Weighted cluster bounds for the spinless t–V model on the two-leg ladder with flux π at n = 1/2

Spinless fermions move on an infinite one-dimensional lattice with sites A and B in each cell. Each cell's bonds, with the far end's cell offset in brackets, are of two types:
  α: A–A(1), with t = 1; B–B(1), with t = −1
  β (rungs): A–B, with t = 1
Each site has three bonds.

  H = Σ_bonds [−t T_ij + V q_i q_j],

with T_ij = c†_i c_j + h.c. and q_i = n_i − ½. Here V = 1. There are n = 1/2 fermions per site, or 1 per cell, and e is the ground-state energy per site. How well do clusters of 2 to 14 sites bound e from below?

Bounds are rounded outwards (lower ones down, upper ones up). Unless stated otherwise, gaps and percentages come from the printed numbers.

Single bonds. First write H as a sum of two-site operators h.
  α, 2 per cell: h = −T_12 + q_1 q_2. With N = 0 to 2 fermions the lowest levels are 0.25, −1.25 and 0.25.
  β, 1 per cell: the same h as α.
The minima add, so e ≥ [2 × (−1.25) − 1.25]/2 = −1.8750.

Upper bounds come from trial states. Uncorrelated sites, filled at random, have energy 0. A Hartree–Fock state with about equal densities on all sites gives e ≤ −0.95766. Matrix-product states of bond dimension 16 and 40 give e ≤ −0.97421 and −0.97424. A gap is the distance from a lower bound to −0.97424, relative to the energy 0.97424 gained over the uncorrelated sites.

Anderson's clusters. Averaging a ground state over the lattice's symmetries keeps its energy and gives equivalent terms equal means. All sites are equivalent. Symmetries may change signs of c, so within a type a hopping on a bond of opposite t counts with a minus sign. So if a cluster operator h has the same total coefficient, for each type of term, as one cell of H, then 2e = ⟨h⟩, which is at least the lowest level λ of h over all sectors of particle number. Particle–hole symmetry makes a chemical potential unnecessary. A cluster's means refer to the lowest state of h, or to a mixture if there are several. The table gives the lower bound on e when each total is shared equally, and when the shares are optimized. Sites are named by position, so B1 is site B of cell 1.
row | sites | shape | bonds | largest sector | equal weights | optimized | gap | seconds
(a) | A0 B0 A1 | path | 1α 1β | 3 | −1.35609 | −1.35609 | 39% | <0.1
(b) | A0 B0 A1 B1 | 4-ring | 2α 2β | 6 | −1.35609 | −1.35609 | 39% | <0.1
(c) | A0 A1 B1 A2 | star | 2α 1β | 6 | −1.02639 | −1.02639 | 5.4% | <0.1
(d) | A0 B0 A1 B1 A2 | 4-ring, one dangling site | 3α 2β | 10 | −1.12158 | −1.01745 | 4.4% | <0.1
(e) | A0 B0 A1 B1 A2 B2 | two 4-rings | 4α 3β | 20 | −1.11759 | −1.01029 | 3.7% | <0.1
(f) | A0 B0 A1 B1 A2 B2 A3 | two 4-rings, one dangling site | 5α 3β | 35 | −1.05369 | −1.00851 | 3.5% | 0.2
(g) | A0 B0 A1 B1 A2 B2 A3 B3 | three 4-rings | 6α 4β | 70 | −1.07905 | −1.00777 | 3.4% | 0.2
(h) | A0 B0 A1 B1 A2 B2 A3 B3 A4 | three 4-rings, one dangling site | 7α 4β | 126 | −1.03151 | −0.98669 | 1.3% | 0.4
(i) | A0 B0 A1 B1 A2 B2 A3 B3 A4 B4 | four 4-rings | 8α 5β | 252 | −1.05013 | −0.98066 | 0.66% | 0.5
(j) | A0 B0 A1 B1 A2 B2 A3 B3 A4 B4 A5 B5 | five 4-rings | 10α 6β | 924 | −1.03552 | −0.98013 | 0.60% | 1
(k) | A0 B0 A1 B1 A2 B2 A3 B3 A4 B4 A5 B5 A6 B6 | six 4-rings | 12α 7β | 3432 | −1.02506 | −0.97588 | 0.17% | 6
With equal weights (d), (e), (f), (g), (h), (i) and (j) each lose to some smaller cluster. Optimized, (d) with 5 sites beats every equal-weight row. At equal size, optimized (c) beats (b) despite having fewer bonds.

Number the sites as listed, from 1. Row (d) has bonds α 13 24 35, β 12 34. Its optimized weights round to
  h = −0.95 T_13 + 0.05 T_24 − T_35 − 0.05 T_12 − 0.95 T_34 + 1.11 q_1 q_3 − 0.05 q_2 q_4 + 0.94 q_3 q_5 − 0.06 q_1 q_2 + 1.06 q_3 q_4.
With 0, 1, 2, … fermions the lowest levels are about 0.75, −2.033, −2.035, −2.035, −2.033, 0.75. The proved minimum gives e ≥ −2.03513/2 ≥ −1.01757. A separate certificate, not shown, has less rounded coefficients, and its own minimum over all particle numbers gives −1.01745.

Row (e) has bonds α 13 24 35 46, β 12 34 56. Its optimized weights round to
  h = −(T_13 + T_35)/2 + (T_24 + T_46)/2 − 0.01(T_12 + T_56)/2 − 0.99 T_34 + (q_1 q_3 + q_3 q_5)/2 + (q_2 q_4 + q_4 q_6)/2 − 0.1(q_1 q_2 + q_5 q_6)/2 + 1.1 q_3 q_4.
The levels are about 0.75, −1.53, −2.021, −2.022, −2.021, −1.53, 0.75. The proved minimum gives e ≥ −2.02181/2 ≥ −1.01091. A separate certificate with less rounded coefficients gives −1.01029.

Row (h) has bonds α 13 24 35 46 57 68 79, β 12 34 56 78. In its certificate, h is the sum over rows of the coefficient times the average of the operators.
operators | equal share | mean at equal shares (uncertified) | optimized coefficient, rounded
T_ij on α bonds, total −2:
  T_13 | 1/7 | 0.63 | −0.28
  −T_24 | 1/7 | 0.65 | −0.03
  T_35 | 1/7 | 0.49 | −0.56
  −T_46 | 1/7 | 0.45 | −0.18
  T_57 | 1/7 | 0.50 | −0.54
  −T_68 | 1/7 | 0.65 | −0.14
  T_79 | 1/7 | 0.63 | −0.27
T_ij on β bonds, total −1:
  T_12 | 1/4 | 0.71 | 0
  T_34 | 1/4 | 0.55 | −0.33
  T_56 | 1/4 | 0.56 | −0.41
  T_78 | 1/4 | 0.53 | −0.26
q_i q_j on α bonds, total 2:
  q_1 q_3 | 1/7 | −0.13 | 0.29
  q_2 q_4 | 1/7 | −0.13 | 0.04
  q_3 q_5 | 1/7 | −0.09 | 0.55
  q_4 q_6 | 1/7 | −0.08 | 0.18
  q_5 q_7 | 1/7 | −0.09 | 0.53
  q_6 q_8 | 1/7 | −0.13 | 0.15
  q_7 q_9 | 1/7 | −0.13 | 0.26
q_i q_j on β bonds, total 1:
  q_1 q_2 | 1/4 | −0.15 | −0.04
  q_3 q_4 | 1/4 | −0.10 | 0.35
  q_5 q_6 | 1/4 | −0.10 | 0.42
  q_7 q_8 | 1/4 | −0.10 | 0.27
The levels are about 0.75, −0.81, −1.48, −1.970, −1.974, −1.974, −1.970, −1.48, −0.81, 0.75. The proved minimum gives e ≥ −1.97352/2 = −0.98676. A separate certificate with less rounded coefficients gives −0.98669. Equal weights let ⟨−T_68⟩ exceed ⟨−T_46⟩ by 0.20, and the optimum brings both to about 0.52.

Reweighting (h) gains 0.04482, or 78% of its gap at equal weights. By the unrounded bounds of separate runs, reweighting only T_ij gives 82% of that gain and only q_i q_j gives 53%.

The gap 0.01245 of (h) splits among the terms of H by the difference of their uncertified means (each T as on the first bond of its type):
term | coefficient per site | mean in the bound | in the best trial state | part of the gap
T_ij on α bonds | −1 | 0.52402 | 0.49710 | 0.02692
T_ij on β bonds | −0.5 | 0.61081 | 0.64714 | −0.01817
q_i q_j on α bonds | 1 | −0.09715 | −0.08914 | 0.00801
q_i q_j on β bonds | 0.5 | −0.12021 | −0.12885 | −0.00432
These approximate parts add up to 0.01244.

Result: −0.97588 ≤ e ≤ −0.97424, a gap of 0.17%. The lower bound comes from row (k), by a separate certificate that is not shown. The best mean-field energy found, −0.95766, is too high by 0.01658 to 0.01822.